Masses 1, 5, 5, 5 and 10 with charges 3, 1, 2, 2 and 2 in a 3D trap, at coupling 0.2

In the 3D continuum (ħ = 1), with no exchange symmetry imposed,
H = p₁²/2 + p₂²/10 + p₃²/10 + p₄²/10 + p₅²/20 + 3r₁²/2 + r₂²/2 + r₃² + r₄² + r₅² + 0.6/r₁₂ + 1.2/r₁₃ + 1.2/r₁₄ + 1.2/r₁₅ + 0.4/r₂₃ + 0.4/r₂₄ + 0.4/r₂₅ + 0.8/r₃₄ + 0.8/r₃₅ + 0.8/r₄₅.
Bound the lowest energy E.

Final and intermediate bounds are rounded outwards (lower ones down, upper ones up), with their coefficients rounded in the safe direction. The gap comes from the printed bounds.

1. No repulsion. Dropping the positive repulsion leaves independent oscillators, so E ≥ (3/2)(√3 + √5/5 + √10/5 + √10/5 + √5/5) ≥ 5.83.

2. Tangents. By convexity in r², g/r ≥ 3g/(2d) − gr²/(2d³):
d = 1.5: 0.6/r₁₂ ≥ 0.6 − 0.178r₁₂²/2
d = 1.5: 1.2/r₁₃ ≥ 1.2 − 0.356r₁₃²/2
d = 1.5: 1.2/r₁₄ ≥ 1.2 − 0.356r₁₄²/2
d = 1.4: 1.2/r₁₅ ≥ 1.285 − 0.438r₁₅²/2
d = 1.4: 0.4/r₂₃ ≥ 0.428 − 0.146r₂₃²/2
d = 1.4: 0.4/r₂₄ ≥ 0.428 − 0.146r₂₄²/2
d = 1.4: 0.4/r₂₅ ≥ 0.428 − 0.146r₂₅²/2
d = 1.4: 0.8/r₃₄ ≥ 0.857 − 0.292r₃₄²/2
d = 1.3: 0.8/r₃₅ ≥ 0.923 − 0.365r₃₅²/2
d = 1.3: 0.8/r₄₅ ≥ 0.923 − 0.365r₄₅²/2
The potential is then at least 8.272 + Σ Kᵢⱼrᵢ·rⱼ/2, with K = [1.672, 0.178, 0.356, 0.356, 0.438; 0.178, 0.384, 0.146, 0.146, 0.146; 0.356, 0.146, 0.841, 0.292, 0.365; 0.356, 0.146, 0.292, 0.841, 0.365; 0.438, 0.146, 0.365, 0.365, 0.686].

3. A sum of squares. For symmetric B and the mass matrix M, Σ ‖(∇ⱼ + (Br)ⱼ)ψ‖²/(2mⱼ) ≥ 0 says that the kinetic energy plus r·BM⁻¹Br/2 is at least (3/2)Σ Bᵢᵢ/mᵢ. B = [1.27, 0.1, 0.2, 0.2, 0.27; 0.1, 1.3, 0.17, 0.17, 0.18; 0.2, 0.17, 1.92, 0.29, 0.46; 0.2, 0.17, 0.29, 1.92, 0.46; 0.27, 0.18, 0.46, 0.46, 2.24] leaves
K − BM⁻¹B = [0.03381, 0.00654, −0.00222, −0.00222, −0.00578; 0.00654, 0.0212, −0.00162, −0.00162, 0.0006; −0.00222, −0.00162, 0.01996, 0.00234, −0.00148; −0.00222, −0.00162, 0.00234, 0.01996, −0.00148; −0.00578, 0.0006, −0.00148, −0.00148, 0.02022],
which is diagonally dominant, hence nonnegative. Dropping it, E ≥ 8.272 + (3/2)(1.27 + 1.3/5 + 1.92/5 + 1.92/5 + 2.24/10) ≥ 12.05.

4. A Gaussian trial state. In exp(−r·Cr/20), ⟨pᵢ²⟩ = 0.15Cᵢᵢ, and each Cartesian component has the covariance 5C⁻¹. A component of rᵢⱼ has the variance σ² = 5(C⁻¹ᵢᵢ + C⁻¹ⱼⱼ − 2C⁻¹ᵢⱼ), and ⟨1/rᵢⱼ⟩ = √(2/π)/σ. Take C = [12, 1, 2, 2, 3; 1, 12, 2, 2, 2; 2, 2, 17, 4, 5; 2, 2, 4, 17, 5; 3, 2, 5, 5, 21], whose leading minors are 12, 143, 2343, 36751, 668213, with C⁻¹ = [58760, −2561, −3848, −3848, −6318; −2561, 57915, −4563, −4563, −2977; −3848, −4563, 44284, −7117, −7865; −3848, −4563, −7117, 44284, −7865; −6318, −2977, −7865, −7865, 36751]/668213.
Kinetic energy: 0.075(12 + 12/5 + 17/5 + 17/5 + 21/10) ≤ 1.748
Trap: (15/2)(3·58760 + 57915 + 2·44284 + 2·44284 + 2·36751)/668213 ≤ 5.442
Repulsion: √(267285.2/π)·(0.6/√121797 + 1.2/√110740 + 1.2/√110740 + 1.2/√108147 + 0.4/√111325 + 0.4/√111325 + 0.4/√100620 + 0.8/√102802 + 0.8/√96765 + 0.8/√96765) ≤ 6.965
So E ≤ 1.748 + 5.442 + 6.965 ≤ 14.16.

Result: 12.05 ≤ E ≤ 14.16. The gap is 25.3% of the trial energy's rise above step 1, 8.33.